Handy–Bessis bounds for a linear rotor in the potential 30 cos θ − 4 cos²θ − 12 cos³θ, with M = 1

A linear rigid rotor at an angle θ to a field has H = J² + V, with V = 30 cos θ − 4 cos²θ − 12 cos³θ, in units of its rotational constant. Its angular momentum about the field is M = 1, and J is not truncated. Bound the lowest level of this sector, E₀.

Bounds, including derived ones, are rounded outwards (lower ones down, upper ones up). Widths and widening factors come from the printed numbers.

Let z = cos θ, with a prime for d/dz. The lowest state has no node, so μₜ = ∫zᵗ Gψ dz, with G = (1 − z²)^(1/2), are the moments of a positive measure. For a test function Gh, (H − E)Gh = GR with
  R = (z² − 1)h″ + 4zh′ + (−12z³ − 4z² + 30z + 2 − E)h.
At E = E₀, ∫GRψ dz = 0. Taking h = zᵗ gives
  −12μₜ₊₃ − 4μₜ₊₂ + 30μₜ₊₁ + [(t + 1)(t + 2) − E]μₜ − t(t − 1)μₜ₋₂ = 0
With μ₀ = 1, in terms of E, μ₁ and μ₂,
  μ₃ = (2 − E + 30μ₁ − 4μ₂)/12
  μ₄ = (−2 + E − 12μ₁ − 3Eμ₁ + 94μ₂)/36
  μ₅ = (58 − 47E + 1374μ₁ + 6Eμ₁ − 152μ₂ − 18Eμ₂)/216
  μ₆ = (64 − 14E + 9E² + 924μ₁ − 552Eμ₁ + 8044μ₂ + 72Eμ₂)/1296

Their Hankel matrix must be positive, also when weighted by 1 − z². For instance,
  μ₂μ₄ − μ₃² = (−4 + 4E − E² − 120μ₁ + 60Eμ₁ + 8μ₂ − 4Eμ₂ − 900μ₁² + 192μ₁μ₂ − 12Eμ₁μ₂ + 360μ₂²)/144 ≥ 0
Where that fails, some h has R > 0, which the integral above forbids at E₀. At E = −12.4,
  h = −z³ + 1.4z² − 0.3z + 0.26
  h′ = −3z² + 2.8z − 0.3
  h″ = −6z + 2.8
  R = 12z⁶ − 12.8z⁵ − 32z⁴ + 7.68z³ + 24.12z² + 8.28z + 0.944
R is positive for −1 < z < 1, with minimum 0.057 at z ≈ −0.804. As h > 0 too, the local energy E + R/h exceeds E, and E₀ > −12.4 (Barta).
At E = −12.07,
  h = z⁵ + 1.7z⁴ − 2z³ + 2z² − 1.1z + 0.33
  h′ = 5z⁴ + 6.8z³ − 6z² + 4z − 1.1
  h″ = 20z³ + 20.4z² − 12z + 4
  R = −12z⁸ − 24.4z⁷ + 47.2z⁶ + 89.07z⁵ + 16.719z⁴ − 23.7z³ − 6.58z² + 2.023z + 0.6431
R is positive for −1 < z < 1, with minimum 0.028 at z ≈ −0.350. Also h > 0, so E₀ > −12.07.
At E = −11.3,
  h = z³ − z² + 0.5z − 0.06
  h′ = 3z² − 2z + 0.5
  h″ = 6z − 2
  R = −12z⁶ + 8z⁵ + 28z⁴ + 0.02z³ − 8.06z² + 0.85z + 1.202
R is positive for −1 < z < 1, with minimum 0.070 at z ≈ −0.487. Here h changes sign at z ≈ 0.166. Kept only where h < 0, so that hR < 0, the test function is a trial state of energy below E, so E₀ < −11.3.
At E = −11.7,
  h = −z⁵ − z⁴ + 4z³ − 2z² + 1.86z − 0.28
  h′ = −5z⁴ − 4z³ + 12z² − 4z + 1.86
  h″ = −20z³ − 12z² + 24z − 4
  R = 12z⁸ + 16z⁷ − 74z⁶ − 75.7z⁵ + 63.98z⁴ + 82.72z³ + 21.52z² + 0.522z + 0.164
R is positive for −1 < z < 1, with minimum 0.072 at z ≈ −0.510. Here h changes sign at z ≈ 0.172, so E₀ < −11.7.
The table has the best bounds found as more moments are used, each with an exactly checked h. Diagonalization guides the search for E. The interval's width is relative to the first excitation energy in this sector, E₁ − E₀ ≈ 12.8.

moments up to | matrix size | E₀ | width | seconds
z⁴ | 3 | [−18.2, 2.1] | 1.6 | 0.03
z⁶ | 4 | [−12.29, −11.49] | 0.063 | 0.03
z⁸ | 5 | [−12.05, −11.78] | 0.021 | 0.03
z¹⁰ | 6 | [−11.9680, −11.9621] | 4.6×10⁻⁴ | 0.04
z¹² | 7 | [−11.9649, −11.96395] | 7.4×10⁻⁵ | 0.04
z¹⁴ | 8 | [−11.964286, −11.964253] | 2.6×10⁻⁶ | 0.06
z¹⁶ | 9 | [−11.9642732, −11.9642722] | 7.8×10⁻⁸ | 0.08

With moments up to z⁶: leaving out the matrix weighted by 1 − z² widens the interval to [−16.3, 12.2], by a factor of 36.

E₀ is concave in the coefficient of z³ in V, with slope ⟨z³⟩. The same method gives E₀ ≥ −11.567532 at −13 and E₀ ≥ −12.369678 at −11. The chords to E₀ ≤ −11.9642722 at −12 put ⟨z³⟩ in [−0.4055, −0.3967], and diagonalization gives −0.4011.

Let E* be the lowest level for M = 2. With test functions (1 − z²) h,
  R = (z² − 1)h″ + 6zh′ + (−12z³ − 4z² + 30z + 6 − E)h
  −12μₜ₊₃ − 4μₜ₊₂ + 30μₜ₊₁ + [(t + 2)(t + 3) − E]μₜ − t(t − 1)μₜ₋₂ = 0
  μ₃ = (6 − E + 30μ₁ − 4μ₂)/12
  μ₄ = (−6 + E + 6μ₁ − 3Eμ₁ + 94μ₂)/36
  μ₅ = (246 − 47E + 1338μ₁ + 6Eμ₁ − 8μ₂ − 18Eμ₂)/216
At E = −5.3,
  h = −z³ + 1.6z² − 0.6z + 0.33
  h′ = −3z² + 3.2z − 0.6
  h″ = −6z + 3.2
  R = 12z⁶ − 15.2z⁵ − 29.2z⁴ + 11.14z³ + 21.16z² + 5.52z + 0.529
R is positive for −1 < z < 1, with minimum 0.089 at z ≈ −0.767. Also h > 0, so E* > −5.3.
At E = −4,
  h = z³ − z² + 0.7z − 0.17
  h′ = 3z² − 2z + 0.7
  h″ = 6z − 2
  R = −12z⁶ + 8z⁵ + 25.6z⁴ + 3.24z³ − 2.32z² + 0.1z + 0.3
R is positive for −1 < z < 1, with minimum 0.15 at z ≈ −0.310. Here h changes sign at z ≈ 0.363, so E* < −4.
Moments up to z¹⁶ put E* in [−4.7605904, −4.7605898], and E* − E₀ in [7.2036818, 7.2036834].